O(4) quantum rotors on the zigzag chain

Each site of the infinite zigzag chain (short bonds join i to i + 1, and long bonds i to i + 2) has a unit vector n with 4 components, whose squared angular momentum L² has levels l(l + 2). A site has 2 short bonds and 2 long bonds.
H = ½ Σ L_i² − 3 Σ_short n_i·n_j − ¾ Σ_long n_i·n_j.
Bound the ground-state energy per site, e.

Bounds are rounded outwards (lower ones down, upper ones up). Gaps come from the printed bounds.

Write the coupling as −(15/4)n·γn, where the matrix γ has 0.4 on short bonds and 0.1 on long bonds. Then −1 ≤ γ ≤ 1, and dropping L² gives e ≥ −15/4. Next give each bond the share |γ_ij| of its ends' kinetic energy. Its ground state is rotation invariant, and there it is |γ_ij| times the pendulum L² − (15/2) cos θ, with cos θ = n_i·n_j, which is tridiagonal on the zonal harmonics C_l, since cos θ C_l = ((l + 2)C_(l+1) + l C_(l−1))/(2l + 2). Its off-diagonal entries are negative, so putting any positive numbers in place of the C_l bounds it by the least ratio of a row's value to its C_l. Successive ratios C_l/C_(l−1) = 0.404, 0.245, 0.162, 0.134, 1, 1, … give at least −3.03. The shares add up to ½ per site, so e ≥ −1.515.

Completing a square gives L_i² ≥ div F_i − F_i² for any tangent field F_i. For a matrix B = b(γ), let F_i be the part of (Bn)_i tangent to the sphere, and s = n_i·(Bn)_i. Then L_i² ≥ 3(B_ii − s) + s² − (Bn)_i², and s² − 3s ≥ −9/4. What is left of H is a quadratic form in unit vectors, which its extreme eigenvalue bounds, so
e ≥ (3/2) tr b − 9/8 − ½ max(b² + (15/2)γ),
with the trace taken per site and the maximum over −1 ≤ γ ≤ 1. Closed walks, with steps u = 0.4 and v = 0.1, give tr γ² = 2u² + 2v² = 0.34, tr γ³ = 6u²v = 0.096, tr γ⁴ = 6u⁴ + 24u²v² + 6v⁴ = 0.1926, tr γ⁵ = 40u⁴v + 60u²v³ = 0.112 and tr γ⁶ = 20u⁶ + 210u⁴v² + 180u²v⁴ + 20v⁶ = 0.13858, while tr γ = 0.
b = 2.45 − 1.53γ has tr b = 2.45 and b² + (15/2)γ = 6.0025 + 0.003γ + 2.3409γ² ≤ 8.347, so e ≥ −1.624.
b = 2.76 − 1.57γ − 0.6γ² has tr b = 2.556 and b² + (15/2)γ = 7.6176 − 1.1664γ − 0.8471γ² + 1.884γ³ + 0.36γ⁴ ≤ 7.849, so e ≥ −1.216.
b = 2.79 − 1.4γ − 0.56γ² − 0.28γ³ has tr b = 2.57272 and b² + (15/2)γ = 7.7841 − 0.312γ − 1.1648γ² + 0.0056γ³ + 1.0976γ⁴ + 0.3136γ⁵ + 0.0784γ⁶ ≤ 7.806, so e ≥ −1.169.
The spherical model's b = √(7.5267 − (15/2)γ) has tr b ≥ 2.5410 by Gauss quadrature, so e ≥ −1.077.

From above, independent rotors with |ψ|² = exp(κ cos θ) have ⟨cos θ⟩ = m(κ) = I₂(κ)/I₁(κ) and energy (3/8)κm − (15/4)m². At κ = 4, m = 0.6580 and e ≤ −0.636. The bound from a Jastrow state, |ψ|² = exp(−0.46 × potential energy), is only −0.511. Let |ψ|² be the distribution of the directions of Gaussian vectors, each component with covariance R = (15/2 + 0.15 − (15/2)γ)^(−1/2). Their correlation ρ ≥ 0.42124 and 0.30805 across bonds gives ⟨n_i·n_j⟩ = (9π/32)ρ ₂F₁(½, ½; 3; ρ²) ≥ 0.37799 and 0.27439. The kinetic energy is ⅛ of the Fisher information under rotations, which forgetting the lengths can't raise. So it is at most (3/2)(R_ii (R⁻¹)_ii − 1) ≤ 0.63854, and e ≤ 0.63854 − 3 × 0.37799 − 3/4 × 0.27439 ≤ −0.701.

The table collects the lower bounds, by the degree of b. Gaps to −0.701 are relative to the best trial state's |e|, 0.701.
method | e ≥ | gap | seconds
single bonds | −1.515 | 116% | –
degree 1 | −1.624 | 132% | 0.003
degree 2 | −1.216 | 73% | 0.003
degree 3 | −1.169 | 67% | 0.005
degree 5 | −1.108 | 58% | 0.01
degree 8 | −1.086 | 55% | 0.05
square root | −1.077 | 54% | 0.1
So −1.077 ≤ e ≤ −0.701. Second-order perturbation theory gives −(9 + 9/16)/12 ≈ −0.797, which isn't excluded. Spin waves give −15/4 + 3/2 × 2.531 ≈ 0.05, above a trial state.

With the coupling scaled, and the better lower bound's gap relative to the size of the upper bound:
factor | e ≥ (bonds) | e ≥ (square root) | e ≤ | state | gap
1/8 | −0.0361 | −0.0176 | −0.0122 | Jastrow | 44%
1/4 | −0.1388 | −0.0729 | −0.0469 | Jastrow | 55%
1/2 | −0.492 | −0.298 | −0.174 | Gaussian | 71%
2 | −4.06 | −3.26 | −2.66 | product | 23%
4 | −9.86 | −8.54 | −7.74 | product | 10%
16 | −49.07 | −45.94 | −44.51 | product | 3.2%